Sturmian bounds for Li₂H₆¹¹⁺ as a piece of the simple cubic lattice

Nuclei 1–8, of charges 3, 1, 1, 1, 1, 1, 1, 3, are fixed at (0,1,0), (1,0,1), (1,1,0), (1,1,1), (2,1,0), (2,1,1), (2,2,0) and (3,1,1), in units of 0.6. An electron in ℝ³, at distances r₁, …, r₈ from them, has H = −½Δ − 3/r₁ − 1/r₂ − … − 1/r₇ − 3/r₈ in atomic units. We enclose its ground energy E.

Bounds are rounded outwards (lower ones down, upper ones up), and the ratios Mv/v up for E's lower bound and down for its upper one. Gaps and percentages of −E come from the printed bounds.

The point group Ci makes the sites within {1,8}, {2,7}, {3,6} and {4,5} equivalent. The table gives the distances Rᵢⱼ, the potential of the other charges Zⱼ, and ⟨H⟩ (rounded up) in each nucleus's own 1s orbital. Distances, overlaps and matrices are shown rounded, but used unrounded.
site | to 1 | to 2 | to 3 | to 4 | to 5 | to 6 | to 7 | to 8 | Σ Zⱼ/Rᵢⱼ | 1s energy
1 | 0 | 1.04 | 0.6 | 0.849 | 1.2 | 1.34 | 1.34 | 1.90 | 7.71 | −12.0
2 | 1.04 | 0 | 0.849 | 0.6 | 1.04 | 0.849 | 1.47 | 1.34 | 10.8 | −8.25
3 | 0.6 | 0.849 | 0 | 0.6 | 0.6 | 0.849 | 0.849 | 1.34 | 14.1 | −9.03
4 | 0.849 | 0.6 | 0.6 | 0 | 0.849 | 0.6 | 1.04 | 1.2 | 13.2 | −8.92
Site 1 gives E ≤ −12.0, and merging all 12 units of charge gives E ≥ −72.

In the inner product of −½Δ + k²/2, k/rᵢ = Σₙ Pᵢₙ/n, where Pᵢₙ projects on the n² Sturmians of shell n about site i (hydrogen orbitals, all with exponent k). So H ≥ −k²/2 exactly when K = Σ ZᵢPᵢₙ/n is at most k (Birman–Schwinger). Past shell N, replacing 1/n by 1/(N+1) raises K and gives a lower bound on E, while replacing it by 0 gives an upper bound. As Σₙ Pᵢₙ = 1, either leaves a finite matrix.

For N = 1, K ≤ 6 + ½Σ ZᵢPᵢ₁, and that sum's nonzero eigenvalues are those of Mᵢⱼ = S(Rᵢⱼ)Zⱼ, with the overlap S(R) = (1+kR)e^(−kR). For a positive v, the top one lies between the least and greatest (Mv)ᵢ/vᵢ (Collatz–Wielandt). At k = 7.6, S(0.6) = 0.058, S(0.849) = 0.012, S(1.04) = 0.0033, S(1.2) = 0.0011 and the rest are under 0.0005. Here are M, with its columns summed over equivalent sites, and a v:
M | 1,8 | 2,7 | 3,6 | 4,5 | v | Mv/v
1 | 3.000 | 0.004 | 0.059 | 0.013 | 1 | 3.076
2 | 0.011 | 1.000 | 0.024 | 0.061 | 1 | 1.097
3 | 0.176 | 0.024 | 1.012 | 0.116 | 1 | 1.328
4 | 0.039 | 0.061 | 0.116 | 1.012 | 1 | 1.229
So K ≤ 6 + 3.076/2 ≤ 7.6, and E ≥ −28.88.
For the upper bound, K ≥ Σ ZᵢPᵢ₁. At k = 3.55, S(0.6) = 0.372, S(0.849) = 0.197, S(1.04) = 0.117, S(1.2) = 0.074, S(1.34) = 0.049, S(1.47) = 0.034 and S(1.90) = 0.0092. Here are M, with its columns summed over equivalent sites, and a v:
M | 1,8 | 2,7 | 3,6 | 4,5 | v | Mv/v
1 | 3.028 | 0.166 | 0.421 | 0.272 | 8 | 3.575
2 | 0.499 | 1.034 | 0.395 | 0.489 | 3 | 3.969
3 | 1.264 | 0.395 | 1.197 | 0.744 | 6 | 3.699
4 | 0.815 | 0.489 | 0.744 | 1.197 | 5 | 3.687
So K reaches 3.575 ≥ 3.55, and E ≤ −6.30125.

More shells, with k tuned, give these bounds in interval arithmetic. Only functions invariant under Ci are needed, as the ground state is positive.
N | functions | tail 12/(N+1) | lower | upper | gap/(−E) | time
1 | 4 | 6 | −28.2 | −6.4 | 158% | 20 ms
2 | 20 | 4 | −18.4 | −9.3 | 66% | 10 ms
3 | 56 | 3 | −15.2 | −11.7 | 25% | 20 ms
4 | 120 | 12/5 | −14.3 | −13.0 | 9.4% | 30 ms
6 | 364 | 12/7 | −13.96 | −13.68 | 2.0% | 0.1 s
8 | 816 | 4/3 | −13.90 | −13.78 | 0.87% | 0.5 s
10 | 1540 | 12/11 | −13.874 | −13.815 | 0.43% | 2.2 s
From N = 6 to 10 the gap falls like N^−3.0. The upper bound passes site 1's −12.0 by N = 4. An uncertified Ritz calculation in 398 Gaussians gives −13.852.

A cut only misprices the weight beyond it. Here, uncertified, are the N = 10 trial state's weights ⟨Pᵢₙ⟩ in percent, the Gaussians' ⟨1/rᵢ⟩ = −∂E/∂Zᵢ, and the same derivative of the N = 2 lower bound.
site | n=1 | 2 | 3 | 4 | 5 | n>5 | ⟨1/rᵢ⟩ | at N=2
1 | 15.6 | 17.4 | 21.9 | 19.9 | 12.5 | 12.7 | 1.36 | 3.79
2 | 5.4 | 22.6 | 37.2 | 22.8 | 6.5 | 5.5 | 1.19 | 1.93
3 | 25.0 | 35.4 | 23.0 | 9.0 | 3.6 | 4.0 | 1.74 | 2.10
4 | 18.7 | 37.5 | 27.5 | 10.1 | 2.7 | 3.5 | 1.62 | 1.97
So ⟨−½Δ⟩ ≈ −13.85 + 6×1.36 + 2×1.19 + 2×1.74 + 2×1.62 ≈ 3.4. Cutting only some sites from 8 shells to 2 drops the lower bound from −13.90 to −15.36 for {1,8} (11% of −E), −14.25 for {2,7} (2.5%), −14.11 for {4,5} (1.5%) and −14.10 for {3,6} (1.4%).

Multiplying every length by t, at N = 8, with the nuclear repulsion U ≥ 61.20/t:
t | E | gap/(−E) | E + U at least
0.25 | [−35.146, −35.117] | 0.083% | 209
0.5 | [−22.899, −22.856] | 0.19% | 99.5
0.75 | [−17.195, −17.128] | 0.39% | 64.4
1 | [−13.90, −13.78] | 0.87% | 47.3
1.25 | [−11.78, −11.58] | 1.7% | 37.1
1.5 | [−10.40, −10.02] | 3.8% | 30.4
2 | [−9.05, −7.94] | 14% | 21.5
E rises with t (Lieb–Simon), so each row's lower bound holds out to the next, starting from −72 at t = 0. That keeps E + U above Li²⁺'s −4.5 for all t ≤ 2.